Weighted clusters for the SU(5) Heisenberg model on the honeycomb lattice

SU(5) spins, each with five colours, sit on the infinite honeycomb lattice. Its 2D cell has two sites (A1, A2), and A2(−1,0) is A2 shifted by (−1,0) cells. Each cell's three bonds are equivalent, with J = 1: A1–A2, A1–A2(−1,0), A1–A2(0,−1).
H = Σ J Pᵢⱼ counts each bond once. Pᵢⱼ swaps two sites' colours. Bound the ground-state energy per site, e.

Bounds are rounded outwards (lower ones down, upper ones up), and a tiny safety margin can shift even round values. Unless stated otherwise, gaps and percentages come from the printed numbers.

Let p be the mean of ⟨P⟩ over the bonds. Then e = 1.5 p. The contents of Young diagrams with at most five rows show p ≥ −1 on a bond. Multiplying by 1.5 gives e ≥ −1.5000.

Any state bounds e from above. These repeat a unit along the given cell vectors, perhaps with commuting or disjoint gates on top, so that interval arithmetic can evaluate them on the infinite lattice.
optimized unit | repeated by | e ≤
two unentangled spins | (1,0) (0,1) | 10⁻⁶
three 6-site clusters | (3,0) (0,3) | −0.7421
two 6-site clusters joined by six 2-site gates | (3,−3) (1,1) | −0.8389

For Anderson's cluster bound, spread one cell's total coupling, 3 for p, over the matching terms in a cluster, to make an operator W. Averaged over its symmetry copies, ⟨W⟩ = 2e in the ground state, so e ≥ λ/2 for its lowest eigenvalue λ. The weights can be tuned, and other terms added with weights that cancel over equivalent places, since neither changes that average. These are three of 14 clusters tried with tuned weights, each the best trade-off of bound and simplicity in its size range:
I, A1 with two of its three neighbours: A1, A2(−1,0), A2(0,−1)
II, A1 with its three neighbours and three further sites: A1, A2, A2(−1,0), A2(0,−1), A1(−1,0), A1(0,−1), A2(−1,−1)
III, A1 with its three neighbours and five further sites: A1, A2, A2(−1,0), A2(0,−1), A1(−1,0), A1(0,−1), A2(−1,−1), A1(1,−1), A1(−1,1)

The table has certified lower bounds on e, with the number of free weights in brackets. The gap is from a row's best bound to the best trial state's energy, relative to 1.1389, that state's depth below the infinite-temperature energy 0.3.
cluster | sites | bonds | equal weights | tuned weights | added pair terms | added three-site terms | gap | seconds
I | 3 | 2 | −1.5001 | none free | none free | not run | 58% | <0.1
II | 7 | 7 | −1.2268 | −1.2109 (3) | −1.1905 (8) | −1.1887 (19) | 31% | 0.6
III | 9 | 9 | −1.2582 | −1.1782 (4) | −1.1248 (15) | not run | 25% | 2
On III, tuned weights close 19% of the gap from −1.2582 and added pair terms 13%.

Number the sites of III from 1 to 9. Each row's terms share its weight evenly.
for | terms | equal weight | mean in a ground state of that W | tuned weight
p | 1–2 | 1/3 | −0.995 | 0.084
p | 1–3, 1–4 | 2/3 | −0.677 | 1.126
p | 3–5, 4–6 | 2/3 | −0.809 | 0.815
p | 3–9, 4–8 | 2/3 | −0.994 | 0.18
p | 5–7, 6–7 | 2/3 | −0.798 | 0.795
Equal weights let p be −0.995 on 1–2 but −0.677 on the equivalent 1–3. Tuning gives these two terms the weights 0.084 and 0.56, and both means become −0.785 in a mixture of the tuned W's lowest states. For the Young diagrams [2,2,2,2,1], [3,2,2,1,1], [3,3,1,1,1], [4,2,1,1,1], [3,2,2,2], W's lowest levels are −2.3563, −2.3485, −2.3339, −2.3328, −2.2597, and no other sector goes below the least of them. With these rounded weights, interval Cholesky factorization proves W ≥ −2.3563, so e ≥ −1.1782.

That optimum still tells apart operators that the lattice makes equivalent. Added terms equalize the sets (a), (b) and (c) in turn, each the best of up to four tried, using ten of the eleven further free weights.
set | added terms | mean just before its turn | weight
(a) | P on 1–5, 1–6 | −0.259 | 0.03
(a) | P on 1–8, 1–9 | −0.304 | −0.108
(a) | P on 2–3, 2–4 | −0.542 | −0.09
(a) | P on 3–4 | −0.203 | 0.04
(a) | P on 3–7, 4–7 | −0.264 | 0.222
(a) | P on 5–6 | −0.206 | 0.072
(a) | P on 5–9, 6–8 | −0.765 | −0.166
(b) | P on 1–7 | 0.187 | 0.016
(b) | P on 2–8, 2–9 | −0.499 | −0.047
(b) | P on 3–6, 4–5 | 0.082 | 0.031
(c) | P on 2–5, 2–6 | 0.019 | −0.013
(c) | P on 3–8, 4–9 | 0.173 | 0.043
(c) | P on 7–8, 7–9 | −0.122 | −0.03
The five earlier weights are now 0.353, 1.124, 0.675, 0.712, 0.136. With this rounding, W ≥ −2.2499, so e ≥ −1.1250, a gain of 0.0532. With unrounded weights, the three steps bring 85%, 10% and 5% of the gain. The table's −1.1248 comes from a separate certificate, with all 15 free weights tuned to seven decimals.

The best lower bound is the table's entry for III with added pair terms, whose certificate isn't printed. So −1.1248 ≤ e ≤ −0.8389, which is 0.8389 to 1.1248 below the unentangled state's 0.